LiH₃⁵⁺ as a triangle with a tail, lowest π state: a lower bound from the local energy, built term by term

An electron moves around these fixed nuclei, with positions (x, y, z) in bohr:
  1: charge 3 at (0.03, 0, 0)
  2: charge 1 at (−1.01, 0.6, 0)
  3: charge 1 at (−1.01, −0.6, 0)
  4: charge 1 at (1.26, 0, 0)
E is the lowest level that is odd in z. In atomic units, without the constant repulsion between the nuclei, H = −∇²/2 + V, where V is the sum over the nuclei of −(charge)/(distance from the nucleus). The lowest such state is χ = z times a positive function, as it has no nodes beyond those that its symmetry forces. Since ∇²χ = 0, ∇²(χf) = χΔf, where Δf = ∇²f + 2∇χ·∇f/χ.
A variational calculation with many Gaussians gives E ≈ −2.9809 (computed). The task is to prove a lower bound without a basis set.

Terms that are alike share a coefficient, and are written as sums:
  Σ is over all the nuclei
  Σ_A is over nucleus 1
  Σ_B is over nuclei 2 and 3
  Σ_C is over nucleus 4
  Σ_K is over the pairs (1, 2) and (1, 3), 1.2 apart
  Σ_L is over the pair (2, 3), 1.2 apart
  Σ_M is over the pair (1, 4), 1.2 apart
Inside a sum, a is the electron's distance from the first nucleus and b from the second. So |∇a| = 1 and Δa = 4/a, and c = ∇a·∇b is the cosine of the angle between the directions to the two nuclei. Also r² = x² + y² + z².

The local energy of φ = χ exp(−S) is
  W = Hφ/φ = V + ΔS/2 − |∇S|²/2.
For any state ψ of this symmetry, integration by parts gives ⟨ψ|H − W|ψ⟩ = ∫|∇ψ − ψ∇φ/φ|²/2 ≥ 0, so E ≥ inf W (Barta's inequality). Here S must be finite inside the region. It may have cusps, but no kink across a surface, which would add a delta function to W. W is concave in the coefficients of S, so optimizing them is a convex problem with one constraint for each configuration, and only a few constraints are active. Adding a multiple of f to S changes W at the rate Δf/2 − ∇S·∇f. It can raise the best bound by at most its coefficient times the sum of these rates, weighted by the active constraints' Lagrange multipliers. Limits are for ε → 0⁺. Where W diverges, the constraint is that its leading coefficient is not negative, and the rates are those of that coefficient. The rates use the printed coefficients. Multipliers and optimized values are only computed. The multipliers add up to 1, apart from those where W diverges, and negligible ones are left out. “Proved” means that W ≥ the bound was verified for all configurations by interval arithmetic on boxes, with 1/r as a coordinate far away, and with each pole bounded through its coefficient. Proved bounds are rounded down, and the gaps and their percentages come from the bounds and E as printed.

Start with S = α Σ_A(a) + β Σ_B(a) + γ Σ_C(a), a product of orbitals on all the nuclei. W's poles at the nuclei must not be negative, so α ≥ 3/2, β ≥ 1/2 and γ ≥ 1/2. But far away all the ∇a are parallel, so |∇S|² tends to at least 9, and the best bound is only −9/2. S needs each cusp only near its own nucleus.

Each new term comes from a scan of simple ones, with additive constants sized from the variational calculation. Every candidate in turn is added, with all the coefficients roughly optimized, and one is picked by how close its bound comes to the computed E, with a penalty for a long formula. The other candidates shown are sampled afterwards, favouring those that gain, but leaving out any that beat it or nearly tie. Pairs of the candidates shown are tried too, though some may be skipped. A pair is kept only if it looks clearly better than those tried that include the term picked and have no tiny coefficient. The search also tries dropping a term that it added earlier, or changing any additive constant in it. These tries are reported only when they are adopted.

Round 1. About 310 candidates are tried for a term δf, including these:
  f = ln(Σ(exp(−0.8a))), for which, with m for the sum, ∇m = Σ((−0.8 exp(−0.8a))∇a), Δm = Σ((0.64 − 3.2/a) exp(−0.8a)) and Δf = Δm/m − |∇m|²/m².
  f = Σ_B(ln(3 + a²)), Δf = Σ_B(10/(3 + a²) − 4a²/(3 + a²)²).
  f = ln(Σ(1/(5 + a))), for which, with m for the sum, ∇m = Σ((−1/(5 + a)²)∇a), Δm = Σ(2/(5 + a)³ − 4/(a(5 + a)²)) and Δf = Δm/m − |∇m|²/m².
  f = ln(2 Σ_A(exp(−3a)) + Σ_B(exp(−3a)) + Σ_C(exp(−3a))).
  f = Σ_M((a − b)²), Δf = Σ_M(20 − 8a/b − 8b/a − 4c).
  f = ln(10 Σ_A(exp(−0.8a)) + Σ_B(exp(−0.8a)) + Σ_C(exp(−0.8a))).
  f = y²/(0.3 + r²), Δf = 2/(0.3 + r²) − 18y²/(0.3 + r²)² + 8r²y²/(0.3 + r²)³.
With all the coefficients optimized again:
  f | best δ | bound
  ln(Σ(exp(−0.8a))) | −1.0 | −3.068
  Σ_B(ln(3 + a²)) | no gain (meaning under about 1% of what is left to gain)
  ln(Σ(1/(5 + a))) | −12 | −3.165
  ln(2 Σ_A(exp(−3a)) + Σ_B(exp(−3a)) + Σ_C(exp(−3a))) | −0.17 | −3.097
  Σ_M((a − b)²) | −0.11 | −3.686
  ln(10 Σ_A(exp(−0.8a)) + Σ_B(exp(−0.8a)) + Σ_C(exp(−0.8a))) | −2.5 | −3.017
  y²/(0.3 + r²) | no gain
Keep ln(10 Σ_A(exp(−0.8a)) + Σ_B(exp(−0.8a)) + Σ_C(exp(−0.8a))), so that S = α Σ_A(a) + β Σ_B(a) + γ Σ_C(a) + δ ln(10 Σ_A(exp(−0.8a)) + Σ_B(exp(−0.8a)) + Σ_C(exp(−0.8a))).
With δ = −2.47, γ = 0.17, β = 0.184 and α = −0.27, E ≥ −3.018 is proved, which leaves a gap of 0.037 to the computed E.
At the optimum, the active constraints are:
  (1) (0.13, 0, 0.93), 0.94 from nucleus 1: multiplier 0.69
  (2) (−1, 0, 1), 1.2 from nuclei 2 and 3: multiplier 0.18
  (3) (−1, 1.3, 0), 0.70 from nucleus 2: multiplier 0.13
  (4) (0.03 + ε, 0, 0), on nucleus 1: εW → 2α − 1.44δ − 3 (to three digits), multiplier 0.033

Round 2. About 290 candidates are tried for a term ηf, including these:
  f = x/√(0.3 + r²), Δf = 3r²x/((0.3 + r²)²√(0.3 + r²)) − 7x/((0.3 + r²)√(0.3 + r²)).
  f = z²/√(0.3 + r²), Δf = −9z²/((0.3 + r²)√(0.3 + r²)) + 3r²z²/((0.3 + r²)²√(0.3 + r²)) + 6/√(0.3 + r²).
  f = Σ_A(√(3 + a²)), Δf = Σ_A(5/√(3 + a²) − a²/((3 + a²)√(3 + a²))).
  f = ln(Σ(a)), for which, with m for the sum, ∇m = Σ((1)∇a), Δm = Σ(4/a) and Δf = Δm/m − |∇m|²/m².
  f = Σ_K(ln(a + b)), Δf = Σ_K(4/(a(a + b)) + 4/(b(a + b)) − 2(1 + c)/(a + b)²).
With all the coefficients optimized again:
  f | rates at (1), (2), (3), (4) | weighted sum | best η | bound
  x/√(0.3 + r²) | −0.37, 0.58, 0.31, 0 | −0.11 | −0.027 | −3.014
  z²/√(0.3 + r²) | −1.5, −0.28, 1.7, 0 | −0.86 | −0.0024 | −3.015
  Σ_A(√(3 + a²)) | 0.30, −0.21, −0.47, 0 | 0.11 | 0.26 | −3.006
  ln(Σ(a)) | −0.056, −0.25, −0.37, 0.55 | −0.11 | −0.26 | −2.992
  Σ_K(ln(a + b)) | −0.43, −0.62, −0.85, 3.3 | −0.41 | −0.059 | −2.999
Keep ln(Σ(a)), so that S = α Σ_A(a) + β Σ_B(a) + γ Σ_C(a) + δ ln(10 Σ_A(exp(−0.8a)) + Σ_B(exp(−0.8a)) + Σ_C(exp(−0.8a))) + η ln(Σ(a)).
With η = −0.26, δ = −2.7, γ = 0.18, β = 0.2017 and α = −0.344, E ≥ −2.9922 is proved, which leaves a gap of 0.011.
At the optimum, the active constraints are:
  (1) (−0.64, 0, 0.86), 1.1 from nuclei 1, 2 and 3: multiplier 0.45
  (2) (0.22, 0, 0.7), 0.73 from nucleus 1: multiplier 0.34
  (3) (2.6, 0, 0), 1.3 from nucleus 4: multiplier 0.21

Round 3. About 280 candidates are tried for a term ζf, including these:
  f = ln(Σ(1/(0.5 + a²))), for which, with m for the sum, ∇m = Σ((−2a/(0.5 + a²)²)∇a), Δm = Σ(8a²/(0.5 + a²)³ − 10/(0.5 + a²)²) and Δf = Δm/m − |∇m|²/m².
  f = ln(Σ(1/(5 + a²))), for which, with m for the sum, ∇m = Σ((−2a/(5 + a²)²)∇a), Δm = Σ(8a²/(5 + a²)³ − 10/(5 + a²)²) and Δf = Δm/m − |∇m|²/m².
  f = Σ_M(1/(a² + b²)), Δf = Σ_M(−20/(a² + b²)² + 8a²/(a² + b²)³ + 8b²/(a² + b²)³ + 16abc/(a² + b²)³).
  f = 1/(0.3 + r²), Δf = 8r²/(0.3 + r²)³ − 10/(0.3 + r²)².
With all the coefficients optimized again:
  f | rates at (1), (2), (3) | weighted sum | best ζ | bound
  ln(Σ(1/(0.5 + a²))) | 0.0048, −0.40, 1.2 | 0.12 | 0.027 | −2.9893
  ln(Σ(1/(5 + a²))) | −0.17, −0.23, 0.51 | −0.048 | −0.17 | −2.9881
  Σ_M(1/(a² + b²)) | 0.22, −0.21, 0.22 | 0.074 | no gain
  1/(0.3 + r²) | 0.97, 0.41, 0.22 | 0.62 | 0.0055 | −2.9890
Keep ln(Σ(1/(5 + a²))), so that S = α Σ_A(a) + β Σ_B(a) + γ Σ_C(a) + δ ln(10 Σ_A(exp(−0.8a)) + Σ_B(exp(−0.8a)) + Σ_C(exp(−0.8a))) + η ln(Σ(a)) + ζ ln(Σ(1/(5 + a²))).
With ζ = −0.17, η = −0.22, δ = −2.54, γ = 0.155, β = 0.1822 and α = −0.2504, E ≥ −2.9882 is proved, which leaves a gap of 0.0073.
At the optimum, the active constraints are:
  (1) (−0.9, 0, 1.4), 1.5 from nuclei 2 and 3: multiplier 0.57
  (2) (0.33, 0, 0.56), 0.64 from nucleus 1: multiplier 0.34
  (3) (−0.8, 0, 0.1), 0.64 from nuclei 2 and 3: multiplier 0.06
  (4) (−0.9, 1.2, 0.1), 0.62 from nucleus 2: multiplier 0.03

Round 4. About 270 candidates are tried for a term κf, including these:
  f = ln(Σ_A(exp(−3a)) + 0.1 Σ_B(exp(−3a)) + Σ_C(exp(−3a))).
  f = Σ_B(a²/(3 + a)), Δf = Σ_B(10/(3 + a) − 8a/(3 + a)² + 2a²/(3 + a)³).
  f = ln(Σ_A(exp(−3a)) + 0.2 Σ_B(exp(−3a)) + Σ_C(exp(−3a))).
  f = x/√(0.3 + r²).
  f = Σ_M(ln(3 + ab)), Δf = Σ_M(4a/(b(3 + ab)) + 4b/(a(3 + ab)) + 2c/(3 + ab) − a²/(3 + ab)² − b²/(3 + ab)² − 2abc/(3 + ab)²).
With all the coefficients optimized again:
  f | rates at (1), (2), (3), (4) | weighted sum | best κ | bound
  ln(Σ_A(exp(−3a)) + 0.1 Σ_B(exp(−3a)) + Σ_C(exp(−3a))) | 2.8, −2.8, −2.6, −1.1 | 0.46 | 0.0047 | −2.9867
  Σ_B(a²/(3 + a)) | −0.19, 0.14, 2.6, 0.34 | 0.11 | 0.018 | −2.9870
  ln(Σ_A(exp(−3a)) + 0.2 Σ_B(exp(−3a)) + Σ_C(exp(−3a))) | 2.7, −2.8, −2.7, −2.3 | 0.36 | 0.0051 | −2.9868
  x/√(0.3 + r²) | 0.29, −1.8, 2.5, 0.35 | −0.29 | −0.012 | −2.9856
  Σ_M(ln(3 + ab)) | −0.56, 0.65, 0.45, −0.46 | −0.085 | −0.037 | −2.9861
Keep x/√(0.3 + r²), so that S = α Σ_A(a) + β Σ_B(a) + γ Σ_C(a) + δ ln(10 Σ_A(exp(−0.8a)) + Σ_B(exp(−0.8a)) + Σ_C(exp(−0.8a))) + η ln(Σ(a)) + ζ ln(Σ(1/(5 + a²))) + κx/√(0.3 + r²).
With κ = −0.012, ζ = −0.18, η = −0.207, δ = −2.5, γ = 0.1512, β = 0.187 and α = −0.2367, E ≥ −2.9859 is proved, which leaves a gap of 0.0050.
At the optimum, the active constraints with the largest multipliers are:
  (1) (0.6, 0, 1.2), 1.3 from nucleus 1: multiplier 0.367
  (2) (−0.8, 0, 1.4), 1.5 from nuclei 2 and 3: multiplier 0.27
  (3) (0.13, 0, 0.6), 0.61 from nucleus 1: multiplier 0.18
  (4) (−0.7, 0, 0.4), 0.78 from nuclei 2 and 3: multiplier 0.12

Round 5. About 250 candidates are tried for a term νf, including these:
  f = Σ_B(a²/(1 + a)), Δf = Σ_B(10/(1 + a) − 8a/(1 + a)² + 2a²/(1 + a)³).
  f = Σ_B(1/(0.3 + a²)), Δf = Σ_B(8a²/(0.3 + a²)³ − 10/(0.3 + a²)²).
  f = Σ_L(ln(0.3 + (a − b)²)), Δf = Σ_L(8(a − b)/(a(0.3 + (a − b)²)) − 8(a − b)/(b(0.3 + (a − b)²)) + 4(1 − c)/(0.3 + (a − b)²) + 8(a − b)²(c − 1)/(0.3 + (a − b)²)²).
  f = ln(Σ(1/(0.5 + a))), for which, with m for the sum, ∇m = Σ((−1/(0.5 + a)²)∇a), Δm = Σ(2/(0.5 + a)³ − 4/(a(0.5 + a)²)) and Δf = Δm/m − |∇m|²/m².
  f = y²/(0.3 + r²).
  f = Σ_M((a − b)⁴), Δf = Σ_M(16(a − b)³/a − 16(a − b)³/b + 24(1 − c)(a − b)²).
With all the coefficients optimized again:
  f | best ν | bound
  Σ_B(a²/(1 + a)) | no gain
  Σ_B(1/(0.3 + a²)) | no gain
  Σ_L(ln(0.3 + (a − b)²)) | 0.00074 | −2.9848
  ln(Σ(1/(0.5 + a))) | no gain
  y²/(0.3 + r²) | 0.0014 | −2.9849
  Σ_M((a − b)⁴) | −0.00033 | −2.9856
Keep Σ_L(ln(0.3 + (a − b)²)), so that S = α Σ_A(a) + β Σ_B(a) + γ Σ_C(a) + δ ln(10 Σ_A(exp(−0.8a)) + Σ_B(exp(−0.8a)) + Σ_C(exp(−0.8a))) + η ln(Σ(a)) + ζ ln(Σ(1/(5 + a²))) + κx/√(0.3 + r²) + ν Σ_L(ln(0.3 + (a − b)²)).
With ν = 0.0008, κ = −0.014, ζ = −0.18, η = −0.212, δ = −2.52, γ = 0.1497, β = 0.1875 and α = −0.2498, E ≥ −2.985 is proved, which leaves a gap of 0.0041.

So far, S = −0.2498 Σ_A(a) + 0.1875 Σ_B(a) + 0.1497 Σ_C(a) − 2.52 ln(10 Σ_A(exp(−0.8a)) + Σ_B(exp(−0.8a)) + Σ_C(exp(−0.8a))) − 0.212 ln(Σ(a)) − 0.18 ln(Σ(1/(5 + a²))) − 0.014x/√(0.3 + r²) + 0.0008 Σ_L(ln(0.3 + (a − b)²))
gives E ≥ −2.985. The gap is 0.14% of the binding energy, −E.

The search went further. Those steps are left out, as each gained little or was not proved, but they did lead to a better bound. The best one proved is E ≥ −2.9846, which leaves a gap of 0.0037, and comes from
  S = −0.2442 Σ_A(a) + 0.185 Σ_B(a) + 0.146 Σ_C(a) − 2.52 ln(10 Σ_A(exp(−0.8a)) + Σ_B(exp(−0.8a)) + Σ_C(exp(−0.8a))) − 0.226 ln(Σ(a)) − 0.2 ln(Σ(1/(5 + a²))) − 0.014x/√(0.3 + r²) + 0.0007 Σ_L(ln(0.3 + (a − b)²)) − 0.01 Σ_L(1/(a + b)).